Weighted clusters for the mixed-spin (3/2, 1/2) Heisenberg model on the dice lattice

Spins 3/2 (A sites) and 1/2 (B sites) sit on the infinite dice lattice (the dual of the tiling 3.6.3.6). Its 2D cell has three sites (A, B1, B2), and B1(1,0) is B1 shifted by (1,0) cells. Each cell's six bonds are equivalent, with J = 1: A–B1, A–B1(1,0), A–B1(0,1), A–B2, A–B2(−1,0), A–B2(0,−1).
H = Σ J Sᵢ·Sⱼ counts each bond once, with ħ = 1. Bound the ground-state energy per site, e.

Bounds are rounded outwards (lower ones down, upper ones up), and a tiny safety margin can shift even round values. Gaps and percentages come from the printed numbers.

Let c be the mean of ⟨S·S⟩ over the bonds. Then e = 2c. Adding angular momenta shows 3c ≥ −11/4 on a three-arm star (B1, A, A(−1,0), A(0,−1)). Multiplying by 2/3 gives e ≥ −1.8334.

Any state bounds e from above. These repeat a unit along the given cell vectors, perhaps with commuting or disjoint gates on top, so that interval arithmetic can evaluate them on the infinite lattice.
optimized unit | repeated by | e ≤
three unentangled spins | (1,0) (0,1) | −1.5 + 10⁻⁶
three spins with 6 commuting gates exp(−iθSᶻSᶻ), one a bond, in local axes | (1,0) (0,1) | −1.7127
two 12-site clusters | (2,−2) (1,3) | −1.6602
one 12-site cluster joined by four 3-site gates | (2,−2) (1,1) | −1.7283

For Anderson's cluster bound, spread one cell's total coupling, 6 for c, over the matching terms in a cluster, to make an operator W. Averaged over its symmetry copies, ⟨W⟩ = 3e in the ground state, so e ≥ λ/3 for its lowest eigenvalue λ. The weights can be tuned, and other terms added with weights that cancel over equivalent places, since neither changes that average. These are six of 40 clusters tried with tuned weights, each the best trade-off of bound and simplicity in its size range, except IV, picked as a weaker contrast:
I, B1 with two of its three neighbours: B1, A(−1,0), A(0,−1)
II, B1 with its three neighbours: B1, A, A(−1,0), A(0,−1)
III, a hexagon with one of its 13 neighbours: A, B1, A(−1,0), B1(−1,1), A(−1,1), B1(0,1), A(0,−1)
IV, A with its six neighbours: A, B1, B2, B1(1,0), B1(0,1), B2(−1,0), B2(0,−1)
V, a square with two of its ten neighbours and two further sites: A, B1, A(−1,0), B2(−1,0), A(0,−1), A(−1,1), B2(0,−2), B1(−1,2)
VI, a square with six of its ten neighbours and two further sites: A, B1, A(−1,0), B2(−1,0), A(0,−1), A(−1,1), B2(0,−2), B1(−1,2), B1(0,1), B2(0,−1), B1(−1,1), B2(−1,−1)

The table has certified lower bounds on e, with the number of free weights in brackets. The gap is from a row's best bound to the best trial state's energy, relative to that energy's magnitude, 1.7283.
cluster | sites | bonds | equal weights | tuned weights | added pair terms | added four-site terms | gap | seconds
I | 3 | 2 | −2.0001 | none free | none free | not run | 16% | <0.1
II | 4 | 3 | −1.8334 | none free | none free | none free | 6.1% | <0.1
III | 7 | 7 | −1.9044 | −1.8321 (3) | −1.8166 (9) | −1.8166 (25) | 5.1% | 0.6
IV | 7 | 6 | −2.0001 | none free | none free | none free | 16% | <0.1
V | 8 | 8 | −1.9602 | −1.8264 (2) | −1.8203 (4) | −1.8203 (5) | 5.3% | 0.4
VI | 12 | 16 | −1.9233 | −1.8240 (4) | −1.8053 (12) | not run | 4.5% | 10
On VI, tuned weights close 51% of the gap from −1.9233 and added pair terms 9.6%. The 4 sites of II beat the 7 of IV by 0.1667.

Number the sites of II from 1 to 4. Equal weights put 2 for c on 1–2, 1–3, 1–4. For total Sᶻ = 2, 3, 4, 5, W's lowest levels are −5.5000, −5.5000, −5.5000, 4.5000, and no other sector goes below the least of them. Interval Cholesky factorization proves W ≥ −5.5001, so e ≥ −1.8334.

The best lower bound is the table's entry for VI with added pair terms, whose certificate isn't printed. So −1.8053 ≤ e ≤ −1.7283, which is 0.2283 to 0.3053 below the unentangled state's −1.5. Quantum Monte Carlo on 972 sites at temperature 1/20 gives an uncertified −1.7551 ± 0.0003, 65% of the way from the lower bound to the upper.